The best order of 4 unequal parallel dipoles in a quartic well

4 classical particles move on the x axis: 2 of kind A (moment q = 4, trap energy x⁴), 1 of kind B (moment q = 6, trap energy 1.5x⁴) and 1 of kind C (moment q = 9, trap energy 2.25x⁴). A pair at distance r adds qq′/r³. Find the order in the ground state, and enclose its energy E₀.

Bounds, including the cost of other orders, are rounded outwards (lower ones down, upper ones up), and the closest rival's energy down and its slack up. Percentages come from the printed bounds.

In a fixed order each pair energy is convex in x′ − x, so it lies above its tangent at trial positions, a constant force 3qq′/r⁴. The particles then decouple. With G the net force on one from the others, minimizing qx⁴/4 − Gx gives E ≥ E_trial − Σ [qx⁴/4 − Gx + ¾(G⁴/q)^(1/3)] for that whole order. Take ABCA at −2.03, −0.8, 0.68, 2.04. For each later particle, a row gives the distance, the pair energy and the force on that particle.
A₁ | 1.23, 12.897, 31.457 | 2.71, 1.809, 2.002 | 4.07, 0.237, 0.175
B₂ | 1.48, 16.657, 33.765 | 2.84, 1.048, 1.107
C₃ | 1.36, 14.312, 31.57
particle | G | qx³ | slack
A₁ | −33.634 | −33.462 | 0.00030
B₂ | −3.415 | −3.072 | 0.0050
C₃ | 4.197 | 2.83 | 0.068
A₄ | 32.852 | 33.959 | 0.012
The rows' pair energies sum to 14.943 + 17.705 + 14.312, and the trap adds 35.396. The minimum for ABCA is therefore in [82.270, 82.357].

trial for ABCA | lower | upper | gap/E₀
equal spacing 1.4 from −2.1, matched to the equilibrium | 64 | 85 | 26%
equilibrium rounded to 0.1 | 73.9 | 82.7 | 11%
equilibrium rounded to 0.01 | 82.270 | 82.357 | 0.11%
equilibrium rounded to 0.001 | 82.34981 | 82.35049 | 0.00083%

The closest rival, ACAB, taken at −2.06, −0.72, 0.62, 1.84, has the unbalanced forces 0.229, −0.413, 0.973, −0.793, so it can't go below its energy less its slack, 83.549 − 0.098 = 83.451. Certifying all 6 orders (up to reflection) at their equilibria, in interval arithmetic, took 0.01 s.
rank | order | spacings | E, at least
1 | ABCA | 1.23, 1.48, 1.35 | 82.35045
2 | ACAB | 1.34, 1.34, 1.21 | 83.54
3 | AACB | 1.11, 1.34, 1.45 | 84.39
4 | ABAC | 1.20, 1.20, 1.32 | 84.56
5 | AABC | 1.10, 1.20, 1.44 | 85.33
6 | BAAC | 1.18, 1.08, 1.30 | 86.55
The first equilibrium's energy is at most 82.35046. So 82.35045 ≤ E₀ ≤ 82.35046, and the ground state is ABCA. Any inequivalent order costs at least 1.1 more, about 1.3% of E₀.